Squares of differential operators for a position-dependent mass

(a) On the line, with p = −i d/dx, let H = px²p + p² + 2x². Enclose E₀, the infimum of ⟨H⟩.
(b) As in (a), with H = px²p + p² + 4x².

Bounds are rounded outwards (lower ones down, upper ones up). Gaps and percentages come from the rounded numbers as printed.

(a) H is real, so take ψ real. Products are reduced by parts: ∫fψψ′ = −½∫f′ψ².

The squares
  ‖xψ′‖² = ⟨px²p⟩
  ‖ψ′ + (7/5)xψ‖² = ⟨p² + (49/25)x² − 7/5⟩
  (1/25)‖xψ‖² = ⟨(1/25)x²⟩
add up to ⟨H − 7/5⟩, so E₀ ≥ 7/5 = 1.4.

Mixing xψ′ into the squares does better:
  ‖xψ′ + (1/2)ψ‖² = ⟨px²p − 1/4⟩
  ‖ψ′ + (7/5)xψ‖² = ⟨p² + (49/25)x² − 7/5⟩
  (1/25)‖xψ‖² = ⟨(1/25)x²⟩
These add up to ⟨H − 33/20⟩, so E₀ ≥ 33/20 = 1.65.

The state e^(−3x²/4) has ⟨px²p⟩ = 3/4, ⟨p²⟩ = 3/4 and ⟨x²⟩ = 1/3, so E₀ ≤ 3/4 + 3/4 + 2/3 = 13/6 < 2.17.

So 1.65 ≤ E₀ ≤ 2.17, a gap of 33% of the height above the least value of H's Weyl symbol (1.59). Numerically (uncertified) E₀ ≈ 2.087. On the same scale the lower bounds 1.40 and 1.65 miss it by 43% and 27%, and the upper by 5.2%.

(b) The squares
  ‖xψ′‖² = ⟨px²p⟩
  ‖ψ′ + 2xψ‖² = ⟨p² + 4x² − 2⟩
add up to ⟨H − 2⟩, so E₀ ≥ 2.

Mixing xψ′ into the squares does better:
  ‖xψ′ + (1/2)ψ‖² = ⟨px²p − 1/4⟩
  ‖ψ′ + 2xψ‖² = ⟨p² + 4x² − 2⟩
These add up to ⟨H − 9/4⟩, so E₀ ≥ 9/4 = 2.25.

The state e^(−x²) has ⟨px²p⟩ = 3/4, ⟨p²⟩ = 1 and ⟨x²⟩ = 1/4, so E₀ ≤ 3/4 + 1 + 1 = 11/4 = 2.75.

So 2.25 ≤ E₀ ≤ 2.75, a gap of 23% of the height above the least value of H's Weyl symbol (2.19). Numerically (uncertified) E₀ ≈ 2.688. On the same scale the lower bounds 2.00 and 2.25 miss it by 31% and 20%, and the upper by 2.8%.